Temple's bound with a proved gap for a C₈H₆ hydrocarbon with two squares in the Hubbard model

The molecule is C₈H₆, with the SMILES C1=CC(C2=CC=C2)=C1. Its eight carbons, numbered in that order, have one π orbital each, and the nine bonds are 1–2–…–7, 1–8, 3–8 and 4–7. The Hamiltonian is H = −t Σ hᵢⱼ + U Σ nᵢ↑nᵢ↓, where hᵢⱼ = Σσ (c†ᵢσ cⱼσ + h.c.) hops along a bond. Here t = 1 and U = 0.75, so energies are in units of t.

With eight π electrons and total spin 0, this finite lattice model has 1,764 multiplets, with energies E₀ ≤ E₁ ≤ …. We bound E₀ from both sides, using only products of the Hamiltonian with vectors.

Bounds are rounded outwards: lower ones (including Temple's ρ) down, and upper ones (the mean energies) up. Differences and percentages come from the printed numbers.

Temple's inequality says that a state with mean energy m and variance σ² gives E₀ ≥ m − σ²/(ρ − m), provided that m < ρ ≤ E₁. It follows from ⟨(H − E₀)(H − ρ)⟩ ≥ 0. A Ritz value for E₁ is an upper bound, so it can't serve as ρ. But the repulsion is positive, so no level Eⱼ falls as U grows, and at U = 0 all are known. The Hückel levels are ±2.3429, ±1.8136, ±0.4707 and 0 (twice). Listing their occupations from the lowest up, the free singlets begin:

level | occupations | energy
E₀–E₂ | 22211, 2222, 22202 | −9.2544
E₃–E₆ | 222101, 222011, 22112, … | −8.7837
E₇–E₁₂ | 222002, 221111, 221201, … | −8.3130
E₁₃–E₁₆ | 221102, 221012, 220121, … | −7.8423
E₁₇–E₂₀ | 2221001, 2220101, 21212, … | −7.4408
E₂₁–E₂₃ | 220112, 220202, 220022 | −7.3716
E₂₄–E₃₃ | 2220011, 2211101, 2212001, … | −6.9701

The free E₁ gives ρ = −9.255, but at U = 0.75 the best trial state has m = −8.019613, which is above it. So start from E₂₄ ≥ −6.971 and raise U in steps, with the start and the steps planned from the numerical low spectrum up to the final U. Eⱼ ≥ x means that at most j levels lie below x, so finding i of them in a window under x leaves at most j − i below the window, there and at all larger U. Residuals verify each value to 10⁻⁴ (0.05 s in all, without the planning).

U | known | eigenvalues found below that | conclusion
0.15 | E₂₄ ≥ −6.971 | −7.0373, −7.0375, −7.1040, −7.1040, −7.1125, −7.1490, −7.1490 | E₁₇ ≥ −7.150
0.3 | E₁₇ ≥ −7.150 | −7.2461, −7.2461, −7.2578, −7.2578 | E₁₃ ≥ −7.258
0.4 | E₁₃ ≥ −7.258 | −7.3225, −7.3413, −7.3583, −7.3764, −7.5406 | E₈ ≥ −7.541
0.5 | E₈ ≥ −7.541 | −7.5643 | E₇ ≥ −7.565
0.6 | E₇ ≥ −7.565 | −7.6101, −7.6101, −7.6455, −7.6455 | E₃ ≥ −7.646
0.7 | E₃ ≥ −7.646 | −7.7448, −7.7452 | E₁ ≥ −7.746

So ρ = −7.746 is valid at U = 0.75, whereas such a chain from E₁₃ or E₁₇ is estimated to end near −8.16 or −7.95. The trial states are Lanczos vectors grown from the best combination of the three lowest free singlets, which has Σ⟨nᵢ↑nᵢ↓⟩ = 1.750, and so m ≈ −9.2544 + 0.75×1.750. The tridiagonal matrix begins with −7.94, −2.85, −1.63, −0.99, 2.42 on its diagonal and 0.57, 2.05, 2.90, 4.28 beside it. Lehmann's bound is Temple's for the vector of the same Krylov space that makes it highest. Widths are shares of the 0.0777 that m gains in all.

Lanczos steps | m ≥ E₀ | σ² | ρ − m | Temple | width | Lehmann | width
0 | −7.9419 | 0.330 | 0.1959 | −9.63 | 2173% | −9.63 | 2173%
1 | −8.005 | 0.0516 | 0.259 | −8.21 | 264% | −8.18 | 225%
2 | −8.015 | 0.0139 | 0.269 | −8.067 | 67% | −8.054 | 50%
3 | −8.0176 | 0.00830 | 0.2716 | −8.049 | 40% | −8.035 | 22%
4 | −8.0188 | 0.00264 | 0.2728 | −8.0285 | 12% | −8.0248 | 7.7%
6 | −8.01936 | 0.000588 | 0.27336 | −8.0216 | 2.9% | −8.0205 | 1.5%
8 | −8.01955 | 0.000297 | 0.27355 | −8.0207 | 1.5% | −8.01993 | 0.49%
10 | −8.019608 | 0.000022 | 0.273608 | −8.019689 | 0.10% | −8.019660 | 0.067%
12 | −8.019613 | 0.0000018 | 0.273613 | −8.019620 | 0.0090% | −8.019618 | 0.0064%

Taking E₀ ≈ −8.019613, after one step the upper bound is off by 0.015 and Temple's by 0.19. The inequality allows the admixed states to sit at ρ, 0.274 above E₀, while their typical excitation energy σ²/(m − E₀) is 0.0516/0.015 ≈ 3.4. The numerical E₁ ≈ −7.642 in place of ρ would narrow Temple's last bracket by a factor of 1.38. Temple's last bound is −8.019620, and Lehmann's best gives −8.019618 ≤ E₀ ≤ −8.019613. This singlet is nondegenerate, with the next at least 0.273613 higher.